Temple's inequality for a three-term power-law potential in five dimensions

(a) A particle in five dimensions has H = −∇² + V with V = r/20 − 1/r + 4/r² (ħ²/2m = 1). E₀ is its lowest energy. Enclose E₀ from the mean and variance of H in simple states, with a proved bound on the next level.
(b) A particle in five dimensions has H = −∇² + V with V = r/20 − 1/r + 6/r² (ħ²/2m = 1). E₀ is its lowest energy with angular momentum ℓ = 1. The rest is as in (a).
(c) A particle in five dimensions has H = −∇² + V with V = r/20 − 1/r + 8/r² (ħ²/2m = 1). E₀ is its lowest energy with angular momentum ℓ = 2. The rest is as in (a).

Bounds are rounded outwards (lower ones down, upper ones up), ρ is rounded down, and energy variances are rounded up. Gaps and percentages come from the rounded numbers as printed.

(a) The ground state has no node, so work among radial states. Here ∇²ψ = ψ″ + 4ψ′/r, with weight r⁴.

Let E₁ be the next level in this sector. The Kratzer potential V₀ = 4/r² − 4/r has levels eₙ = −4/(n + 3)². Since
  r(V − V₀ − 24/31) = r²/20 − 24r/31 + 3 = (1/20)(r − 240/31)² + 3/961 ≥ 0
min–max gives E₁ ≥ −1/4 + 24/31 = 65/124.

If E₁ ≥ ρ, then (H − E₀)(H − ρ) ≥ 0, so a state of mean energy η < ρ and variance σ² gives Temple's bounds η − σ²/(ρ − η) ≤ E₀ ≤ η. Take ρ = 261/500.

For ψ = φ = r² e^(−2r/3), (H + 4/9)ψ = (r/20 + 13/(3r) − 6/r²)φ. Averaging over the normalized φ², ⟨rⁿ⁺¹⟩/⟨rⁿ⟩ = 3(n + 9)/4, so ⟨1/r⁴⟩ = 16/8505, ⟨1/r³⟩ = 4/567, ⟨1/r²⟩ = 2/63, ⟨1/r⟩ = 1/6, ⟨r⟩ = 27/4 and ⟨r²⟩ = 405/8. Then
  (ψ, (H + 4/9)ψ) = ⟨r/20 + 13/(3r) − 6/r²⟩ = 27/80 + 13/18 − 4/21 = 4381/5040
  ‖(H + 4/9)ψ‖² = ⟨r²/400 + 13/30 − 3/(5r) + 169/(9r²) − 52/r³ + 36/r⁴⟩ = 81/640 + 13/30 − 1/10 + 338/567 − 208/567 + 64/945 = 274663/362880
so η = −4/9 + 4381/5040 = 2141/5040 and σ² = 274663/362880 − (4381/5040)² < 0.00131. Thus E₀ ≥ 2141/5040 − 0.00131/(261/500 − 2141/5040) > 0.4113.

So 0.4113 ≤ E₀ ≤ 0.4249, a gap of 6.0% of the zero-point energy (0.225). Numerically (uncertified) E₀ ≈ 0.42323. On the same scale the lower bound misses it by 5.3%, and the upper by 0.74%. By Eckart's inequality this state has a squared overlap of at least (ρ − η)/(ρ − E₀) ≥ (12247/126000)/(261/500 − 0.4113) ≥ 0.87 with the true one.

(b) Writing ψ = rYf(r), with Y a spherical harmonic, makes f a radial function in 7 dimensions, with ∇²f = f″ + 6f′/r and weight r⁶.

The Kratzer potential V₀ = 6/r² − 16/(3r) has levels eₙ = −64/(9(n + 4)²). Since
  r(V − V₀ − 13/14) = r²/20 − 13r/14 + 13/3 = (1/20)(r − 65/7)² + 13/588 ≥ 0
min–max gives E₁ ≥ −64/225 + 13/14 = 2029/3150.

Take ρ = 321/500.

For f = φ = r³ e^(−3r/4), (H + 9/16)f = (r/20 + 8/r − 18/r²)φ. Averaging over the normalized φ², ⟨rⁿ⁺¹⟩/⟨rⁿ⟩ = 2(n + 13)/3, so ⟨1/r⁴⟩ = 3/7040, ⟨1/r³⟩ = 9/3520, ⟨1/r²⟩ = 3/176, ⟨1/r⟩ = 1/8, ⟨r⟩ = 26/3 and ⟨r²⟩ = 728/9. Then
  (f, (H + 9/16)f) = ⟨r/20 + 8/r − 18/r²⟩ = 13/30 + 1 − 27/88 = 1487/1320
  ‖(H + 9/16)f‖² = ⟨r²/400 + 4/5 − 9/(5r) + 64/r² − 288/r³ + 324/r⁴⟩ = 91/450 + 4/5 − 9/40 + 12/11 − 81/110 + 243/1760 = 100571/79200
so η = −9/16 + 1487/1320 = 1489/2640 and σ² = 100571/79200 − (1487/1320)² < 0.0008. Thus E₀ ≥ 1489/2640 − 0.0008/(321/500 − 1489/2640) > 0.5537.

So 0.5537 ≤ E₀ ≤ 0.5641, a gap of 3.8% of the height above the bottom of the well (0.273). Numerically (uncertified) E₀ ≈ 0.56241. On the same scale the lower bound misses it by 3.2%, and the upper by 0.62%. By Eckart's inequality this state has a squared overlap of at least (ρ − η)/(ρ − E₀) ≥ (5147/66000)/(321/500 − 0.5537) ≥ 0.88 with the true one.

(c) Writing ψ = r²Yf(r), with Y a spherical harmonic, makes f a radial function in 9 dimensions, with ∇²f = f″ + 8f′/r and weight r⁸.

The Kratzer potential V₀ = 8/r² − 20/(3r) has levels eₙ = −100/(9(n + 5)²). Since
  r(V − V₀ − 17/16) = r²/20 − 17r/16 + 17/3 = (1/20)(r − 85/8)² + 17/768 ≥ 0
min–max gives E₁ ≥ −25/81 + 17/16 = 977/1296.

Take ρ = 94/125.

For f = φ = r³ e^(−3r/4), (H + 9/16)f = (r/20 + 19/(2r) − 22/r²)φ. Averaging over the normalized φ², ⟨rⁿ⁺¹⟩/⟨rⁿ⟩ = 2(n + 15)/3, so ⟨1/r⁴⟩ = 27/128128, ⟨1/r³⟩ = 9/5824, ⟨1/r²⟩ = 9/728, ⟨1/r⟩ = 3/28, ⟨r⟩ = 10 and ⟨r²⟩ = 320/3. Then
  (f, (H + 9/16)f) = ⟨r/20 + 19/(2r) − 22/r²⟩ = 1/2 + 57/56 − 99/364 = 907/728
  ‖(H + 9/16)f‖² = ⟨r²/400 + 19/20 − 11/(5r) + 361/(4r²) − 418/r³ + 484/r⁴⟩ = 4/15 + 19/20 − 33/140 + 3249/2912 − 1881/2912 + 297/2912 = 9689/6240
so η = −9/16 + 907/728 = 995/1456 and σ² = 9689/6240 − (907/728)² < 0.00051. Thus E₀ ≥ 995/1456 − 0.00051/(94/125 − 995/1456) > 0.6759.

So 0.6759 ≤ E₀ ≤ 0.6834, a gap of 2.3% of the height above the bottom of the well (0.327). Numerically (uncertified) E₀ ≈ 0.68192. On the same scale the lower bound misses it by 1.8%, and the upper by 0.45%. By Eckart's inequality this state has a squared overlap of at least (ρ − η)/(ρ − E₀) ≥ (12489/182000)/(94/125 − 0.6759) ≥ 0.901 with the true one.